Weighted clusters for the spin-1 Heisenberg model on a four-coordinated tetragonal net, J = (−1, 1, 0.8)

Spins 1 sit on an infinite four-coordinated tetragonal net. Its 3D cell has eight sites (A1 to A8), and A5(−1,0,1) is A5 shifted by (−1,0,1) cells. Each cell's 16 bonds form three symmetry classes:
class 1, J₁ = −1: A1–A7, A2–A5(−1,0,1), A3–A4, A6–A8(0,0,1) (making dimers)
class 2, J₂ = 1: A1–A2, A1–A2(1,0,0), A3–A6, A3–A6(1,0,0), A4–A5, A4–A5(0,1,0), A7–A8, A7–A8(0,−1,0) (making chains)
class 3, J₃ = 0.8: A1–A3, A2–A6(0,−1,0), A4–A7(1,1,0), A5–A8 (making dimers)
H = Σ J Sᵢ·Sⱼ counts each bond once, with ħ = 1. Bound the ground-state energy per site, e.

Bounds are rounded outwards (lower ones down, upper ones up). Unless stated otherwise, gaps and percentages come from the printed numbers.

Let c₁, c₂, c₃ be the means of ⟨S·S⟩ over each class. Then e = −0.5 c₁ + c₂ + 0.4 c₃. Adding angular momenta shows −c₁ ≥ −1 on a bond, 2c₂ ≥ −3 on a two-arm star (A1, A2, A2(1,0,0)) and 2c₂ + c₃ ≥ −4 on a three-arm star (A1, A2, A3, A2(1,0,0)). Multiplying by 0.5, 0.1 and 0.4 and summing gives e ≥ −2.4000.

Any state bounds e from above. These repeat a unit along the given cell vectors, perhaps with commuting or disjoint gates on top, so that interval arithmetic can evaluate them on the infinite lattice.
optimized unit | repeated by | e ≤
16 unentangled spins | (1,0,0) (0,1,0) (0,0,2) | −1.9 + 10⁻⁶
16 spins with 32 commuting gates exp(−iθSᶻSᶻ), one a bond, in local axes | (1,0,0) (0,1,0) (0,0,2) | −2.0882
two 8-site clusters | (1,0,0) (0,1,0) (0,0,2) | −2.0017
two 8-site clusters joined by eight 2-site gates | (1,0,0) (0,1,0) (0,0,2) | −2.0802

For Anderson's cluster bound, spread one cell's total couplings, −4 for c₁, 8 for c₂ and 3.2 for c₃, over the matching terms in a cluster, to make an operator W. Averaged over its symmetry copies, ⟨W⟩ = 8e in the ground state, so e ≥ λ/8 for its lowest eigenvalue λ. The weights can be tuned, and other terms added with weights that cancel over equivalent places, since neither changes that average. These are five of 38 clusters tried with tuned weights, each the best trade-off of bound and simplicity in its size range, except IV, picked as a weaker contrast:
I, A1 with three of its four neighbours and one further site: A1, A3, A2, A2(1,0,0), A5(0,0,1)
II, a class-2 bond with four of its six neighbours: A1, A2, A6(0,−1,0), A3, A7, A1(−1,0,0)
III, A1 with its four neighbours and three further sites: A1, A3, A2, A2(1,0,0), A7, A6(0,−1,0), A6, A1(−1,0,0)
IV, an octagon: A1, A2, A1(−1,0,0), A3(−1,0,0), A4(−1,0,0), A7(0,1,0), A8, A7
V, a hexagon with four of its twelve neighbours: A1, A3, A4, A5, A8, A7, A4(0,−1,0), A7(0,1,0), A6, A2(1,0,0)

The table has certified lower bounds on e, with the number of free weights in brackets. The gap is from a row's best bound to the best trial state's energy, relative to that energy's magnitude, 2.0882.
cluster | sites | bonds by class | equal weights | tuned weights | added pair terms | added four-site terms | gap | seconds
I | 5 | 1+2+1 | −2.3337 | −2.3295 (1) | −2.3295 (2) | none free | 12% | 0.1
II | 6 | 1+2+2 | −2.3657 | −2.3276 (2) | −2.3211 (6) | none free | 11% | 0.2
III | 8 | 1+4+2 | −2.3757 | −2.2898 (4) | −2.2685 (18) | −2.2684 (21) | 8.6% | 1
IV | 8 | 2+4+2 | −2.4807 | −2.4721 (2) | −2.4720 (4) | none free | 18% | 0.4
V | 10 | 2+6+2 | −2.3570 | −2.3092 (3) | −2.3075 (12) | not run | 11% | 25
On III, tuned weights close 30% of the gap from −2.3757, added pair terms 7.4% and added four-site terms 0.035%. The 6 sites of II beat the 8 of IV by 0.1509.

Number the sites of III from 1 to 8. Each row's terms share its weight evenly.
for | terms | equal weight | mean in a ground state of that W | tuned weight
c₁ | 1–5 | −4 | 0.972 | −4
c₂ | 1–3 | 2 | −1.044 | 3.9
c₂ | 1–4 | 2 | −1.472 | 1.9
c₂ | 2–7 | 2 | −1.755 | 0.5
c₂ | 3–8 | 2 | −1.461 | 1.7
c₃ | 1–2 | 1.6 | −0.961 | 1.8
c₃ | 3–6 | 1.6 | −1.322 | 1.4
Equal weights let c₂ be −1.755 on 2–7 but −1.044 on the equivalent 1–3. Tuning gives these two terms the weights 0.50 and 3.9, and both means become −1.321 in a mixture of the tuned W's lowest states. For total Sᶻ = 0, 1, 2, 3, 4, W's lowest levels are −18.3188, −18.3188, −18.3188, −17.3573, −15.9134, and no other sector goes below the least of them. With these rounded weights, interval Cholesky factorization proves W ≥ −18.3189, so e ≥ −2.2899. The table's −2.2898 comes from a separate certificate, with the weights tuned to seven decimals.

That optimum still tells apart operators that the lattice makes equivalent. Added terms equalize the sets (a), (b) and (c) in turn, each the best of up to four tried, using five of the 14 further free weights.
set | added terms | mean just before its turn | weight
(a) | S·S on 1–6 | 0.928 | 0.34
(a) | S·S on 1–7 | 0.849 | −1.65
(a) | S·S on 2–4 | 0.962 | 1.31
(b) | S·S on 2–3 | 0.910 | −0.87
(b) | S·S on 6–8 | 0.996 | 0.74
(b) | S·S on 7–8 | 0.949 | 0.13
(c) | S·S on 1–8 | 0.958 | 0.57
(c) | S·S on 3–4 | 0.935 | −0.57
The seven earlier weights are now −4, 3.96, 1.72, 0.22, 2.1, 1.39, 1.81. With this rounding, W ≥ −18.1550, so e ≥ −2.2694, a gain of 0.0205. With unrounded weights, the three steps bring 67%, 30% and 4% of the gain (101% in all, owing to rounding). The table's −2.2685 comes from a separate certificate, with all 18 free weights tuned to seven decimals.

The best lower bound is the table's entry for III with added four-site terms, whose certificate isn't printed. So −2.2684 ≤ e ≤ −2.0882, which is 0.1882 to 0.3684 below the unentangled state's −1.9. Quantum Monte Carlo on 1152 sites at temperature 1/20 gives an uncertified −2.1177 ± 0.0004, 84% of the way from the lower bound to the upper.
uncertified mean | optimum of cluster III | best trial state | difference × coefficient in e
c₁ | 0.9696 | 0.8989 | 0.0354
c₂ | −1.3006 | −1.1905 | 0.1101
c₃ | −1.2072 | −1.1206 | 0.0346
The last column adds up to 0.1801, which differs from cluster III's gap of 0.1802 owing to rounding.

Retuning cluster III, without added terms, at other values of J₃ gives these bounds, beside its uncertified means:
J₃ | e ≥ | c₁ | c₂ | c₃
0.2 | −1.9680 | 0.95 | −1.40 | −0.88
0.4 | −2.0641 | 0.96 | −1.38 | −1.03
0.6 | −2.1724 | 0.96 | −1.35 | −1.13
1 | −2.4146 | 0.97 | −1.29 | −1.28
1.2 | −2.5454 | 0.96 | −1.26 | −1.34
1.6 | −2.8220 | 0.95 | −1.21 | −1.43
Used as a trial state at another J₃, the original ground state has energy e + (0.5 c₃)(J₃ − 0.8), which can't be below that row's bound. Since e ≤ −2.0882, J₃ = 1.6 gives c₃ ≥ (−2.8220 + 2.0882)/0.4 ≥ −1.835 and J₃ = 0.2 gives c₃ ≤ (−1.9680 + 2.0882)/(−0.3) ≤ −0.400.